Adsorbed layer on the two-sublattice honeycomb lattice, with V₁, V₂′, ε_A and ε_B

The infinite two-sublattice honeycomb lattice consists of the integer points (x, y) with x − y ≡ 1 (type A) or 2 (type B) mod 3, with metric R² = x² + xy + y². Each site has an occupation n = 0 or 1, and H = Σ V nᵢnⱼ, counting each pair once, with couplings labelled by symmetry class. A particle also costs ε_A on type A and ε_B on type B. The particles model adatoms on the fcc (A) and hcp (B) hollows of a (111) face, ignoring any lower symmetry of the substrate.

class | R² | example | pairs per site
1 | 1 | (1,0) to (0,1), A–B | 3/2
2′ | 3 | (2,0) to (0,1), B–B | 3/2

Bound the least energy per site E₀ at each coverage θ from 0 to 1, for (V₁, V₂′, ε_A, ε_B) = (3, 1, 3, 0), (10, 3, 6, 0), (10, 2, 5, 0), (20, 4, 17, 0) and (10, 3, 0, 5).

With spatial averages θ = ⟨n⟩ and P = ⟨nᵢnⱼ⟩, the energy per site is E = (3/2)V₁P₁ + (3/2)V₂′P₂′ + (1/2)ε_A θ_A + (1/2)ε_B θ_B. An inequality that holds in every state of a small cluster can be averaged over all the cluster's symmetry images. That makes it a linear constraint on these moments in any configuration, periodic or not. Below, a, b, c, … are the values on a cluster's sites, in order, and brackets give the classes of their pairs. Coexisting domains of two structures attain the chord between their points (θ, E). Kanamori's method proves a chord to be E₀ by writing E minus the chord as a sum of nonnegative terms. Overall θ = (θ_A + θ_B)/2.

For (3, 1, 3, 0), E = (3/2)θ_A + (9/2)P₁ + (3/2)P₂′. A search of periodic cells suggests these structures, with moments (θ_A, θ_B, P₁, P₂′):
I: the empty lattice; (0, 0, 0, 0); θ = 0, E = 0
II: particles only at (0,1), with periods (3,0), (0,3) (6-site √3×√3 cell); (0, 1/3, 0, 0); θ = 1/6, E = 0
III: particles only at (2,0), (0,1), with periods (3,0), (0,3) (6-site √3×√3 cell); (0, 2/3, 0, 1/3); θ = 1/3, E = 1/2
IV: vacancies on type A and particles on type B; (0, 1, 0, 1); θ = 1/2, E = 3/2
V: vacancies only at (2,0), (0,1), with periods (3,0), (0,3) (6-site √3×√3 cell); (1, 1/3, 1/3, 0); θ = 2/3, E = 3
VI: vacancies only at (0,1), with periods (3,0), (0,3) (6-site √3×√3 cell); (1, 2/3, 2/3, 1/3); θ = 5/6, E = 5
VII: the full lattice; (1, 1, 1, 1); θ = 1, E = 15/2

Chord I–II is exact, as E = (3/2)θ_A + (9/2)P₁ + (3/2)P₂′ ≥ 0.
On the equilateral triangle a (1,−1), b (2,0), c (0,1) [types BBB; all pairs in class 2′], the integer N = a+b+c has ⟨N⟩ = 3θ_B and ⟨N²⟩ = 3θ_B + 6P₂′, so (N−1)(N−2) ≥ 0 gives L₁ = 1 − 3θ_B + 3P₂′ ≥ 0.
Chord II–III is exact, as E − (3θ − 1/2) = (1/2)L₁ + (9/2)P₁ ≥ 0.
On the triangle a (1,0), b (2,0), c (0,1) [types ABB; ab, ac in class 1; bc in 2′], (a+b+c−1)(a+b+c−2) ≥ 0 gives L₂ = 1 − θ_A − 2θ_B + 2P₁ + P₂′ ≥ 0.
Chord III–IV is exact, as E − (6θ − 3/2) = (3/2)L₂ + (3/2)P₁ ≥ 0.
On (1,0), (0,1) [types AB; in class 1], L₃ = ⟨(1−a)(1−b)⟩ = 1 − θ_A − θ_B + P₁ ≥ 0.
Chord IV–V is exact, as E − (9θ − 3) = (3/2)L₂ + (3/2)L₃ ≥ 0.
Chord V–VI is exact, as E − (12θ − 5) = (1/2)L₁ + (9/2)L₃ ≥ 0.
On (2,0), (0,1) [types BB; in class 2′], L₄ = ⟨(1−a)(1−b)⟩ = 1 − 2θ_B + P₂′ ≥ 0.
Chord VI–VII is exact, as E − (15θ − 15/2) = (9/2)L₃ + (3/2)L₄ + (3/2)(1 − θ_A) ≥ 0.

So at chemical potential μ the ground state has θ = 1/6 for 0 < μ < 3, θ = 1/3 for 3 < μ < 6, θ = 1/2 for 6 < μ < 9, θ = 2/3 for 9 < μ < 12 and θ = 5/6 for 12 < μ < 15. A linear program at fixed θ also bounds E₀, starting from the range that the one-site moments leave each term alone (Fréchet's inequalities). The table gives its bound at the θ of II, III, IV, V and VI as larger clusters are admitted, and the worst gap there, relative to the 3/4 by which IV beats a random arrangement with the same θ, which has E = 9/4.

θ | 1/6 | 1/3 | 1/2 | 2/3 | 5/6 | gap
each term alone (Fréchet) | 0 | 1/4 | 3/4 | 11/4 | 5 | 100%
plus L on ≤ 3 sites | 0 | 1/2 | 3/2 | 3 | 5 | 0

For (10, 3, 6, 0), E = 3θ_A + 15P₁ + (9/2)P₂′. The candidates are:
I: θ = 0, E = 0
II: θ = 1/6, E = 0
VIII: particles on type A and vacancies on type B; (1, 0, 0, 0); θ = 1/2, E = 3
V: θ = 2/3, E = 8
VI: θ = 5/6, E = 29/2
VII: θ = 1, E = 45/2

Chord I–II is exact, as E = 3θ_A + 15P₁ + (9/2)P₂′ ≥ 0.
On the centred triangle a (1,−1), b (1,0), c (2,0), d (0,1) [types BABB; ab, bc, bd in 1; ac, ad, cd in 2′], N = a+b+c+d has ⟨N⟩ = θ_A + 3θ_B and ⟨N²⟩ = θ_A + 3θ_B + 6P₁ + 6P₂′, so (N−1)(N−2) ≥ 0 gives L₅ = 1 − θ_A − 3θ_B + 3P₁ + 3P₂′ ≥ 0.
Chord II–VIII is exact, as E − (9θ − 3/2) = (3/2)L₅ + (21/2)P₁ ≥ 0.
Chord VIII–V is exact, as E − (30θ − 12) = (21/2)L₃ + (3/2)L₅ ≥ 0.
Chord V–VI is exact, as E − (39θ − 18) = (3/2)L₁ + 15L₃ + (3/2)(1 − θ_A) ≥ 0.
Chord VI–VII is exact, as E − (48θ − 51/2) = 15L₃ + (9/2)L₄ + 6(1 − θ_A) ≥ 0.
So θ = 1/6 for 0 < μ < 9, θ = 1/2 for 9 < μ < 30, θ = 2/3 for 30 < μ < 39 and θ = 5/6 for 39 < μ < 48.

For (10, 2, 5, 0), E = (5/2)θ_A + 15P₁ + 3P₂′. The candidates are:
I: θ = 0, E = 0
II: θ = 1/6, E = 0
III: θ = 1/3, E = 1
VIII: θ = 1/2, E = 5/2
V: θ = 2/3, E = 15/2
VI: θ = 5/6, E = 27/2
VII: θ = 1, E = 41/2

Chord I–II is exact, as E = (5/2)θ_A + 15P₁ + 3P₂′ ≥ 0.
Chord II–III is exact, as E − (6θ − 1) = (1/2)L₁ + (1/2)L₅ + (27/2)P₁ ≥ 0.
Chord III–VIII is exact, as E − (9θ − 2) = (3/2)L₂ + (1/2)L₅ + (21/2)P₁ ≥ 0.
Chord VIII–V is exact, as E − (30θ − 25/2) = (3/2)L₂ + (21/2)L₃ + (1/2)L₅ ≥ 0.
Chord V–VI is exact, as E − (36θ − 33/2) = L₁ + 15L₃ + (1/2)(1 − θ_A) ≥ 0.
Chord VI–VII is exact, as E − (42θ − 43/2) = 15L₃ + 3L₄ + (7/2)(1 − θ_A) ≥ 0.
So θ = 1/6 for 0 < μ < 6, θ = 1/3 for 6 < μ < 9, θ = 1/2 for 9 < μ < 30, θ = 2/3 for 30 < μ < 36 and θ = 5/6 for 36 < μ < 42. At θ = 1/2 the linear program's bound, with Fréchet's inequalities always kept, drops from 5/2 to 17/8 without L₂. No other single L matters there.

For (20, 4, 17, 0), E = (17/2)θ_A + 30P₁ + 6P₂′. The candidates are:
I: θ = 0, E = 0
II: θ = 1/6, E = 0
III: θ = 1/3, E = 2
IV: θ = 1/2, E = 6
VI: θ = 5/6, E = 61/2
VII: θ = 1, E = 89/2

Chord I–II is exact, as E = (17/2)θ_A + 30P₁ + 6P₂′ ≥ 0.
Chord II–III is exact, as E − (12θ − 2) = 2L₁ + (5/2)θ_A + 30P₁ ≥ 0.
Chord III–IV is exact, as E − (24θ − 6) = (7/2)L₂ + (5/2)L₄ + 23P₁ ≥ 0.
On the sites of L₅, N = a+b+c+d has ⟨N⟩ = θ_A + 3θ_B and ⟨N²⟩ = θ_A + 3θ_B + 6P₁ + 6P₂′, so (N−2)(N−3) ≥ 0 gives L₆ = 3 − 2θ_A − 6θ_B + 3P₁ + 3P₂′ ≥ 0.
Chord IV–VI is exact, as E − ((147/2)θ − 123/4) = (99/4)L₃ + (3/4)L₄ + (7/4)L₆ ≥ 0.
Chord VI–VII is exact, as E − (84θ − 79/2) = 30L₃ + 6L₄ + (7/2)(1 − θ_A) ≥ 0.
So θ = 1/6 for 0 < μ < 12, θ = 1/3 for 12 < μ < 24, θ = 1/2 for 24 < μ < 147/2 and θ = 5/6 for 147/2 < μ < 84.

For (10, 3, 0, 5), E = (5/2)θ_B + 15P₁ + (9/2)P₂′. The candidates are:
I: θ = 0, E = 0
VIII: θ = 1/2, E = 0
V: θ = 2/3, E = 35/6
VI: θ = 5/6, E = 79/6
VII: θ = 1, E = 22

Chord I–VIII is exact, as E = (5/2)θ_B + 15P₁ + (9/2)P₂′ ≥ 0.
Chord VIII–V is exact, as E − (35θ − 35/2) = 15L₃ + (5/2)(1 − θ_A) + (9/2)P₂′ ≥ 0.
Chord V–VI is exact, as E − (44θ − 47/2) = (21/2)L₃ + (3/2)L₆ + (17/2)(1 − θ_A) ≥ 0.
Chord VI–VII is exact, as E − (53θ − 31) = 15L₃ + (9/2)L₄ + (23/2)(1 − θ_A) ≥ 0.
So θ = 1/2 for 0 < μ < 35, θ = 2/3 for 35 < μ < 44 and θ = 5/6 for 44 < μ < 53.

The searches whose results were kept took 0.4 s.